Spectral gap of a quantum graph with 14 vertices and 19 wires

The wires are AB, AK, BC, BD, CE, DI, EF, EH, FG, FN, HJ, HK, JK of length 1; AH, CL, DM, EG, GI, IJ of length 3. The Hamiltonian is −d²/dx², with ψ continuous and outgoing slopes that add up to zero at each vertex, so λ₁ = 0. Bound the gap λ₂. Does deleting a wire raise it or lower it?

Bounds are rounded outwards (lower ones down, upper ones up). Percentages and ratios come from the printed bounds.

Cutting CL, DM or FN disconnects the graph, so rearrangement compares it only with an interval of the same length 31 (Nicaise): λ₂ ≥ π²/961 ≥ 0.0102.

From above, take ψ linear on each wire, with A = 0, B = 1, C = −2, D = 4, E = −2, F = −3, G = −2, H = −1, I = 3, J = 0, K = −1, L = −5, M = 12, N = −3.

wire | ℓ | ∫ψ′² | ∫ψ | ∫ψ²
AB | 1 | 1 | 1/2 | 1/3
AH | 3 | 1/3 | −3/2 | 1
AK | 1 | 1 | −1/2 | 1/3
BC | 1 | 9 | −1/2 | 1
BD | 1 | 9 | 5/2 | 7
CE | 1 | 0 | −2 | 4
CL | 3 | 3 | −21/2 | 39
DI | 1 | 1 | 7/2 | 37/3
DM | 3 | 64/3 | 24 | 208
EF | 1 | 1 | −5/2 | 19/3
EG | 3 | 0 | −6 | 12
EH | 1 | 1 | −3/2 | 7/3
FG | 1 | 1 | −5/2 | 19/3
FN | 1 | 0 | −3 | 9
GI | 3 | 25/3 | 3/2 | 7
HJ | 1 | 1 | −1/2 | 1/3
HK | 1 | 0 | −1 | 1
IJ | 3 | 3 | 9/2 | 9
JK | 1 | 1 | −1/2 | 1/3
all | 31 | 62 | 4 | 980/3

With its mean removed, λ₂ ≤ 62/(980/3 − 4²/31) = 2883/15166 ≤ 0.1901.

On all such functions, ∫ψ′² − 0.18∫ψ² has the diagonal (2.033, 2.82, 2.033, 2.033, 2.973, 2.82, 1.247, 2.973, 1.247, 2.033, 2.82, 0.1533, 0.1533, 0.94) and the off-diagonals −1.03 for ℓ = 1 and −0.4233 for ℓ = 3. Of its pivots 2.03, 2.30, 1.57, 1.44, 2.23, 2.35, 0.526, 1.73, −0.301, 3.74, 3.54, 0.069, 0.027, 0.066, one is negative, so these functions' gap exceeds 0.18. The rest of a general ψ vanishes at the vertices, adds its energy without a cross term, and costs at least π²/9. By Cauchy–Schwarz, 1/λ₂ ≤ 1/0.18 + 9/π², so λ₂ ≥ 0.1546. Dividing the wires into equal elements, the same two arguments give:

length | nodes | lower | upper | width/upper | time
1 | 26 | 0.1629 | 0.1657 | 1.7% | 2 ms
1/2 | 57 | 0.16332 | 0.16401 | 0.42% | 3 ms
1/4 | 119 | 0.16341 | 0.16359 | 0.11% | 9 ms
1/8 | 243 | 0.163442 | 0.163485 | 0.026% | 50 ms

On a wire of length ℓ, a solution of energy k² is fixed by its end values, which allows an exact count. The number of levels below k² is Σ⌊kℓ/π⌋ plus the number of negative Gaussian pivots of the vertex matrix with diagonal Σ cot kℓ and off-diagonals −1/sin kℓ.

Here every kℓ is below π, so only the pivots count.

k | pivots, A to N | count
0.40428 | 5.05, 5.73, 3.92, 3.60, 5.59, 5.86, 1.32, 4.39, −0.668, 9.79, 8.89, 0.159, 0.051, 0.00093 | 1
0.40429 | 5.05, 5.73, 3.92, 3.60, 5.59, 5.86, 1.32, 4.39, −0.668, 9.79, 8.89, 0.159, 0.051, −0.00011 | 2

The count alone gives 0.1634423 ≤ λ₂ ≤ 0.1634505, and its lower bound is 16 times the first one.

Deleting a wire removes both a connection and some length. The same count is repeated for each wire that lies on a loop.

deleted | trial ψ at its vertices | new λ₂ ≥ | new λ₂ ≤ | change of midpoint
GI | −2, 3 | 0.12892 | 0.12894 | −21%
BC | 1, −2 | 0.10020 | 0.10021 | −39%
BD | 1, 4 | 0.080470 | 0.080471 | −51%
IJ | 3, 0 | 0.14865 | 0.14866 | −9.0%
AB | 0, 1 | 0.12777 | 0.12778 | −22%
AH | 0, −1 | 0.16301 | 0.16302 | −0.26%
AK | 0, −1 | 0.16164 | 0.16165 | −1.1%
DI | 4, 3 | 0.10573 | 0.10574 | −35%
EF | −2, −3 | 0.13800 | 0.13801 | −16%
EH | −2, −1 | 0.10276 | 0.10277 | −37%
FG | −3, −2 | 0.15849 | 0.15850 | −3.0%
HJ | −1, 0 | 0.15904 | 0.15905 | −2.7%
JK | 0, −1 | 0.16299 | 0.16300 | −0.28%
CE | −2, −2 | 0.10131 | 0.10132 | −38%
EG | −2, −2 | 0.16656 | 0.16657 | +1.9%
HK | −1, −1 | 0.16202 | 0.16203 | −0.87%

Among these, the largest rise is 1.9%, for EG, and the largest fall is 51%, for BD.